Gap of an XYZ ferromagnet at its factorizing field on the honeycomb bilayer

Spins ½ sit on the honeycomb bilayer (each site has 3 in-plane bonds and 1 interlayer bond). H sums a term h over the bonds: P + (2/3)Q on in-plane bonds and (1/2)P + (1/3)Q on interlayer bonds, where P projects on |↑↑⟩ − 2|↓↓⟩ and Q on the singlet. Bound the least nonzero level Δ in the limit of large tori.

All bounds are rounded outwards (lower ones down, upper ones up). The percentage width comes from the printed bounds.

In Pauli matrices, h = 5/12 − (11/30)XX′ + (1/30)YY′ + (1/12)ZZ′ − (3/20)(Z + Z′) on in-plane bonds and h = 5/24 − (11/60)XX′ + (1/60)YY′ + (1/24)ZZ′ − (3/40)(Z + Z′) on interlayer bonds. The two uniform products of |↑⟩ ± (√2/2)|↓⟩ have zero energy, and overlap by 1/3 per site.

Upper bounds. Call one ground state's spin 0 and the orthogonal spin 1. Then h on in-plane bonds gives 01 the energy 11/15 and 11 the energy 1/5, with amplitude 1/15 for 01 ↔ 10 and −√2/5 for 01 ↔ 11; h on interlayer bonds gives 01 the energy 11/30 and 11 the energy 1/10, with amplitude 1/30 for 01 ↔ 10 and −√2/10 for 01 ↔ 11. Waves of a few flips become orthogonal to both ground states on large tori. One flip spread evenly over all sites costs 3 × 4/5 + 1 × 2/5 = 14/5. The normalized uniform waves of one flip, two on in-plane bonds and two on interlayer bonds have the matrix [[14/5,−2√3/5,−1/5], [−2√3/5,58/15,0], [−1/5,0,9/2]], whose lowest level gives Δ ≤ 2.45. The best one-flip Bloch wave found gives Δ ≤ 2.34. Allowing up to 4 moves away from one flip gains nothing in the first 3 digits.

Lower bounds come from H² ≥ γH. In H², products of disjoint bonds are ≥ 0, and adjacent ones obey {h,h′} ≥ −c(h + h′), with c set by the worse parity sector of three spins:
in-plane then in-plane, on ↓↑↑, ↑↓↑, ↑↑↓, ↓↓↓: h + h′ = [[8,−5,0,−6], [−5,10,−5,0], [0,−5,8,−6], [−6,0,−6,24]]/15, {h,h′} = [[30,−40,61,−102], [−40,50,−40,60], [61,−40,30,−102], [−102,60,−102,288]]/225, c = 31/120
in-plane then interlayer, on ↓↑↑, ↑↓↑, ↑↑↓, ↓↓↓: h + h′ = [[13,−10,0,−6], [−10,15,−5,0], [0,−5,11,−12], [−6,0,−12,36]]/30, {h,h′} = [[30,−40,61,−102], [−40,50,−40,60], [61,−40,30,−102], [−102,60,−102,288]]/450, c = 0.1832 ≤ 0.184
Also (2/3)h ≤ h² ≤ h on in-plane bonds and (1/3)h ≤ h² ≤ (1/2)h on interlayer bonds. So the weakest bonds, the interlayer ones, are left with γ = 1/3 − 6 × 0.184 ≈ −0.77, which proves nothing.

Knabe's argument squares the star of bonds at each site, which counts each adjacent pair once and each h² twice. The star of 4 has gap ≥ 0.352. Then the weakest bonds, the in-plane ones, are left with γ = 0.352 + 0.352 − 1 ≈ −0.30, which proves nothing.
The squares of bonds have gap (65 − 3√97)/60 ≥ 0.59. Square each instead, correct the count of h², and pay c for the adjacent pairs left over. Then the weakest bonds, the in-plane ones, are left with γ = 1 × 0.59 − 4 × 31/120 ≈ −0.44, which proves nothing.

A semidefinite program instead splits H² − γH, sharing out its nearby products and each P and Q among clusters so that every cluster's operator is ≥ 0:
clusters added | shapes so far | unknown weights | Δ ≥ | seconds
three connected sites | 2 | 6 | fails (≈ −0.63) | 0.02
a site with its neighbours and all their mutual bonds | 3 | 12 | 0.267 | 0.05
loops of 4 and 6 sites | 5 | 24 | 0.952 | 0.1
all connected sets of 4 | 11 | 60 | 0.952 | 0.2
all connected sets of 5 | 25 | 236 | 1.04 | 0.7
two loops with a common bond, up to 7 sites | 26 | 250 | 1.32 | 0.7
Without the products of disjoint bonds, the last row would give 0.278.

So 1.32 ≤ Δ ≤ 2.34, a width of 44% of the upper bound.